Free energy of the spin-½ transverse-field Ising antiferromagnet on the PtS net with two types of bond at T = 2

The infinite PtS net has sites A, B, C and D in each cell (x,y,z). With a bare letter meaning cell 0, the bonds of type 1 are the translates of A–B, A–B(−1,0,0), A–D(0,0,−1) and A–D(−1,0,−1); those of type 2 are the translates of B–C, B–C(0,−1,0), C–D and C–D(0,1,0). Each site has Pauli matrices X, Y, Z, and H is the sum of XᵢXⱼ over bonds of type 1, (1/4) XᵢXⱼ over bonds of type 2 and −4 Zᵢ over sites. Bound f = −T ln tr e^(−H/T) per site.

Bounds are rounded outwards (lower ones down, upper ones up). Gaps and their scale Δ come from the printed numbers, and Δ is rounded up.

Cover the lattice with copies of a tile of N sites. The product of their Gibbs states gives Nf ≤ −T ln tr e^(−H_tile/T) + ⟨cut bonds⟩ (Gibbs–Bogoliubov). For a lower bound, put bonds related by H's symmetries in one class, and divide each coupling in the tile by the share of its class that the tiles keep. H is then the mean of that tiling's symmetric images, and as f is concave in H, Nf is at least the scaled tile's free energy.

The tile 1 = D(0,0,−1), 2 = A, 3 = B, 4 = C has these levels.
even number of ↓: −16.129, −1.604, −1.238, −0.008, 0.008, 1.238, 1.604, 16.129
odd number of ↓: −9.490, −8.244, −7.878, −6.647, 6.647, 7.878, 8.244, 9.490
With them unrounded, the trace is e^(8.0645) + e^(4.745) + e^(4.12) + e^(3.94) + e^(3.32) + … ≈ 3442, and the cut bonds average zero, so f ≤ −4.0719. Scaling 1–2, 2–3 by 2 and 3–4 by 4 makes the trace e^(8.2819) + e^(5.614) + e^(4.45) + e^(3.77) + e^(2.72) + … ≈ 4382, so f ≥ −4.1927.

These are the bounds from the tiles found to keep the most squared coupling, with times that leave out that search.
N | bonds kept | f ≥ | f ≤ | time
4 | 3 of 8 | −4.1927 | −4.0719 | 0.01 s
8 | 8 of 16 | −4.1505 | −4.0905 | 0.04 s

Now order the sites by z, then y, then x, then letter. Give each a shield, a few earlier sites, and let h be its bonds to earlier sites plus its field. By strong subadditivity, f is at least the mean over sites of ⟨h⟩ − T[S(site and shield) − S(shield)]. Each term alone is at least −T ln λmax(R), where R is e^(−h/T) traced over the site.
A has the earlier neighbours B(−1,0,0), D(0,0,−1), D(−1,0,−1), and R has eigenvalues 7.985 (×6), 12.26 (×2). Its shield then grows by D(1,0,−1).
B has the earlier neighbours A, C(0,−1,0), and R has eigenvalues 7.782 (×2), 8.252 (×2). Its shield then grows by D(1,0,−1), D(0,0,−1).
C has the earlier neighbour B, and R = 7.553. Its shield then grows by D(0,1,−1), D(−1,0,0), D(1,1,−1).
D has the earlier neighbours C, C(0,−1,0), and R has eigenvalues 7.524 (×2), 7.638 (×2). Its shield then grows by D(−1,0,0), C(1,−1,0).
So −(1/2) ln(12.26 × 8.252 × 7.553 × 7.638) gives f ≥ −4.34. The Markov entropy decomposition instead minimizes that mean over density matrices that agree wherever their images under H's symmetries overlap, with shields grown to k sites. Its gap to the best tiling's f ≤ −4.0905 is given relative to Δ = 2.74, the most that the best lower bound lets f lie below −T ln 2.
k | unknown averages | f ≥ | gap/Δ | time
1 | 79 | −4.1404 | 1.8% | 0.3 s
2 | 92 | −4.1404 | 1.8% | 0.2 s
3 | 218 | −4.1248 | 1.3% | 0.4 s
4 | 957 | −4.1173 | 0.98% | 4 s

These are some uncertified averages in the density matrices that attain those bounds.
average | k = 1 | k = 2 | k = 4
⟨XX⟩ on A, B | −0.214 | −0.214 | −0.161
⟨XX⟩ on B, C | −0.054 | −0.054 | −0.050
⟨Z⟩ on A | 0.898 | 0.898 | 0.915
⟨Z⟩ on B | 0.915 | 0.915 | 0.938
⟨Z⟩ on C | 0.958 | 0.958 | 0.959
⟨XX⟩ on B(−1,0,0), D(0,0,−1) | 0.229 | 0.229 | 0.044
⟨XX⟩ on B(−1,0,0), D(−1,0,−1) | 0.229 | 0.229 | 0.063
⟨XX⟩ on D(0,0,−1), D(−1,0,−1) | 0.229 | 0.229 | 0.039
⟨XX⟩ on A, C(0,−1,0) | 0.093 | 0.093 | 0.107

For comparison, the high-temperature series −T ln 2 − (273/32)T⁻¹ + (41215/1536)T⁻³ is no bound. It is set beside the bounds on f here.
T | k = 3 ≥ | tiles ≤ | series
8 | −6.583 | −6.547 | −6.559
4 | −4.608 | −4.564 | −4.486
2 | −4.125 | −4.090 | −2.298
1 | −4.084 | −4.049 | 17.608
1/2 | −4.095 | −4.048 | 197.252